The Hartree–Fock weight in FCO, from energy moments

FCO lies in the yz plane, with z pointing from C to O and F on the +y side. It has F–C = 1.32 Å, C–O = 1.17 Å and ∠FCO = 128°. Ĥ is the Coulomb Hamiltonian of 15 electrons (8 more are frozen) in 10 orbitals: 5a′² 6a′² 7a′² 1a″² 8a′² 9a′² 2a″² 10a′¹ of Hartree–Fock (ROHF) in cc-pVDZ, and the lowest 2 of the 3 virtual combinations closest to the STO-3G space. Its rounded integrals define a finite-basis problem, not the continuum one. Energies are in mEh, with totals counted from E(ROHF) = −212.121 Eh. The spin-averaged Fock levels are 5a′ −1472 (65% on O), 6a′ −888 (67% on F), 7a′ −761 (72% on F), 1a″ −753 (79% on F), 8a′ −733 (70% on O), 9a′ −588 (71% on O), 2a″ −578 (66% on O), 10a′ −200 (74% on C), 3a″ 223 (66% on C) and 11a′ 529 (63% on C). Percentages are uncertified weights of orbitals on atoms and, below, of vectors in excitations i → a of the ROHF determinant (only the largest are listed).

ψ is the lowest of 1666 ²A′ states (in Cs), with energy E₀. Bound w = |⟨Φ|ψ⟩|², for the ROHF determinant Φ, from its Lanczos coefficients a_k (diagonal) and b_k, which encode its energy moments, and a sharp floor under the second level. Bounds are rounded outwards. Widths are taken from the printed bounds; other table entries, intermediate steps and diagnostics use unrounded values.

As exceptions, (V/D)², the share of the variance and the share of the slack come from the printed numbers.

The second ²A′ level (82% 9a′ → 10a′), rounded down, is β = 163. A verified Cholesky factorization of Ĥ − β plus a rank-one term proves that only ψ lies below it (this step needs the whole matrix, and is not timed below). So w is Φ's whole weight below 163. These are the heaviest excitations in ψ, each with the norm V and mean energy D of its part of ĤΦ, and the first-order weight (V/D)² (all uncertified):
excitation | coupling V | energy D | (V/D)² | weight in ψ
2a″² → 3a″² | 133 | 994 | 0.018 | 0.013
9a′ 2a″ → 10a′ 3a″ | 86 | 998 | 0.0074 | 0.0069
9a′ 2a″ → 3a″ 11a′ | 126 | 1459 | 0.0075 | 0.0056
2a″ → 3a″ | 17 | 352 | 0.0023 | 0.0036
8a′ 2a″ → 10a′ 3a″ | 63 | 1128 | 0.0031 | 0.0029

Their V² make up 41% of the variance, b₁² = 332.88². With a₁ = 0, Cantelli's inequality gives w ≥ 163²/(163² + 332.88²) ≈ 0.193. Next, a₂ = 1793.46, so the Ritz values are 896.73 ∓ √(896.73² + 332.88²) = −59.79 and 1853.25. As E₀ is below the first, averaging (Ĥ − 1853.25)² in Φ gives w ≤ (332.88² + 1853.25²)/1913.04² ≈ 0.969 (Gauss). For the other side, the pivots of the Lanczos matrix minus β start from d₁ = −163, with d₂ = 1793.46 − 163 + 332.88²/163 = 2310.3. Closing the chain with a* = β + b₂²/d₂ = 163 + 907.65²/2310.3 = 519.6 makes β an eigenvalue, with the levels −153.3, 163 and 2303.4 (Gauss–Radau) and the lowest eigenvector (1, −0.4607, 0.6213). No spectrum with these moments has less weight below β (Chebyshev–Markov–Stieltjes), so w ≥ 1/(1 + 0.4607² + 0.6213²) ≈ 0.625.

Repeating this for 10 steps (11 ms to find a_k and b_k), the lowest levels also enclose E₀ (Lehmann, Ritz). The last column uses the uncertified w = 0.93894:
k | a_k | b_k | d_k | a* | E₀ ≥ | E₀ ≤ | w ≥ | w ≤ | width/(1 − w)
1 | 0 | 333 | −163 | −517 | −679.8 | 0 | 0.193 | 1 | 13
2 | 1793 | 908 | 2310 | 520 | −153.4 | −59.7 | 0.625 | 0.969 | 5.6
3 | 3007 | 1577 | 2487 | 1163 | −95.7 | −69.4 | 0.819 | 0.955 | 2.2
4 | 3904 | 1993 | 2742 | 1611 | −82.0 | −72.4 | 0.888 | 0.949 | 1.0
5 | 4622 | 2245 | 3011 | 1837 | −77.4 | −73.5 | 0.917 | 0.945 | 0.46
6 | 4668 | 2054 | 2831 | 1653 | −75.6 | −74.0 | 0.930 | 0.943 | 0.21
7 | 3446 | 1655 | 1793 | 1692 | −75.04 | −74.35 | 0.9344 | 0.9409 | 0.11
8 | 3972 | 1996 | 2280 | 1910 | −74.81 | −74.48 | 0.9365 | 0.9400 | 0.057
9 | 4317 | 1973 | 2407 | 1781 | −74.70 | −74.54 | 0.9377 | 0.9395 | 0.029
10 | 4041 | 1805 | 2261 | 1604 | −74.638 | −74.573 | 0.93836 | 0.93920 | 0.014

At k = 3, 88% of the slack is in the lower bound, whose spectrum puts 0.15 at 163. The true second level has 0.00029, and the heaviest excited levels have 0.0051 at 308 (45% 2a″ → 3a″), 0.0045 at 941 (39% 6a′ → 11a′) and 0.0030 at 1000 (12% 1a″ 9a′ → 3a″ 11a′), uncertified. Lowering β to 44 or −27 would leave w ≥ 0.582 or 0.160. Knowing E₀ = −74.60 would give Eckart's w ≥ 163/237.60 ≈ 0.686, and Gordon's w ≤ 1/(1 + (74.60/332.88)²) ≈ 0.953, and then [0.894, 0.945] at k = 2, [0.925, 0.942] at k = 3 and [0.9335, 0.9403] at k = 4.

Varying C–O, with new orbitals each time:
C–O | b₁ | a₂ | b₂ | β | w ≥ (Cantelli) | w at k = 2 | w later | heaviest excitation
1.00 Å | 338 | 1960 | 840 | 235 | 0.325 | [0.776, 0.973] | [0.9529, 0.9578] at k = 6 | 0.43% 2a″² → 3a″²
1.17 Å | 333 | 1793 | 908 | 163 | 0.193 | [0.625, 0.969] | [0.9365, 0.9400] at k = 8 | 1.3% 2a″² → 3a″²
1.40 Å | 345 | 1737 | 977 | 62 | 0.031 | [0.301, 0.965] | [0.9002, 0.9045] at k = 11 | 1.9% 2a″² → 3a″²
1.90 Å | 256 | 1348 | 704 | −85 | none | [0, 0.968] | [0.236, 0.294] at k = 20 | 29% 9a′ → 10a′

So w falls at each step from 1.00 Å to 1.90 Å.